Band bottom of a rectangular array of quantum dots with plane group p2gg

A particle in the infinite continuum has H = −∇²/(4π²) + V. The cell is spanned by perpendicular vectors of lengths 1 and 0.8. With centres in fractional coordinates, V = −0.8 in squares of side 0.24 (parallel to the axes) centred at (0.15, 0.7), (0.35, 0.2), (0.65, 0.8) and (0.85, 0.3); and V = 0 elsewhere. Bound its least energy E₀.

Bounds are rounded outwards (lower ones down, upper ones up), and each term in a sum's upper bound is rounded up. Percentage widths come from the printed numbers.

The squares fill f = 4×0.24²/0.8 ≈ 0.2880 of the cell. So ⟨V⟩ ≈ −0.23040, its variance is σ² ≈ 0.1312, and −0.8 ≤ E₀ ≤ −0.2304. Wave vectors are listed in the reciprocal basis, so exp(2πi G·r) is periodic for integers G = (h, j), and |G|² = h² + 1.5625j². The ground state is periodic, and every wave but the constant has kinetic energy t = |G|² ≥ 1. Temple's bound is ⟨V⟩ − σ²/(1 − 0.8 − ⟨V⟩) ≥ −0.536. Capping all those t at 1 lowers H to 1 + V minus the projector on the constant. So E is a lower bound if 1 + V − E is positive, with harmonic mean at least 1. At E = −0.3904 that mean is 1/(0.288/0.5904 + 0.712/1.3904) ≈ 1.00011.

The Fourier coefficients are V(G) = V f F S, where F is the product of sin x/x at x = π × side × each Cartesian component of G, and S is the mean of exp(−2πi G·r) over the centres. Let w sum |V(G)|² over a set of equivalent G, so that by Parseval the w total σ². Among the first shells, it vanishes for (1, 0), (0, 1) and (3, 0). Off the constant, H ≥ t − 0.8, so by the Schur complement any E below 0.2 with Σ w/(t − 0.8 − E) ≤ ⟨V⟩ − E is a lower bound. Try E = −0.2537, with F and w calculated from unrounded values:

G | count | t | F | S | w | w/(t − 0.5463) ≤
(1, 1) | 4 | 2.5625 | 0.779 | −0.182 | 0.004255 | 0.00212
(2, 0) | 2 | 4 | 0.662 | −0.309 | 0.00444 | 0.00129
(2, 1) | 4 | 5.5625 | 0.568 | 0.905 | 0.05607 | 0.01118
(0, 2) | 2 | 6.25 | 0.505 | −0.809 | 0.01769 | 0.00311
(1, 2) | 4 | 7.25 | 0.458 | −0.476 | 0.01008 | 0.00151

The remaining 0.0387, or 29% of σ², has t ≥ 10.25 and adds at most 0.00399. The total, 0.02320, is under ⟨V⟩ − E ≥ 0.02329, so E₀ ≥ −0.2537, which beats −0.3904.

Now keep all waves below t = Λ, and write [g] for a function's matrix in them. Schur's bound subtracts ([V²] − [V]²)/(Λ − 0.8 − E) from [V]. Capping the kinetic energy at Λ replaces [V] by [1/(Λ + V − E)]⁻¹ − Λ + E, since a positive g is at least [1/g]⁻¹. Either way, E is a lower bound if t plus that matrix has no eigenvalue below E.

waves | Λ | Ritz (upper) | Schur | capped | width/(⟨V⟩ − E₀) | time
1 | 1 | −0.23 | −0.44 | −0.40 | 906% | 2 ms
9 | 4 | −0.231 | −0.270 | −0.267 | 192% | 6 ms
23 | 10.25 | −0.2481 | −0.2525 | −0.2523 | 22% | 3 ms
71 | 29 | −0.2487 | −0.2500 | −0.2500 | 6.9% | 7 ms
199 | 80.6 | −0.24909 | −0.24934 | −0.24934 | 1.3% | 37 ms
603 | 239 | −0.249170 | −0.249213 | −0.249213 | 0.23% | 0.6 s

So −0.249213 ≤ E₀ ≤ −0.249170. The table's percentages take ⟨V⟩ − E₀ as 0.01877. From 71 waves on, the width falls about as Λ^−1.6. The Ritz state has kinetic energy 0.020, and 34% of its weight in the squares, which fill 29%.

Second-order perturbation theory has Σw/t ≈ 0.00166 + 0.00111 + 0.01008 + 0.00283 + 0.00139, plus at most 0.00378. Its energy, in [−0.2513, −0.2474], isn't placed on either side of E₀ by these bounds.

At other strengths:

V scaled by | ⟨V⟩ | capped, one wave | E₀ from 199 waves
−1 | 0.2304 | 0.1386 | [0.21315, 0.21337]
0.25 | −0.0576 | −0.0665 | [−0.05875, −0.05873]
1 | −0.2304 | −0.3904 | [−0.24934, −0.24909]
4 | −0.9216 | −2.5601 | [−1.2563, −1.2520]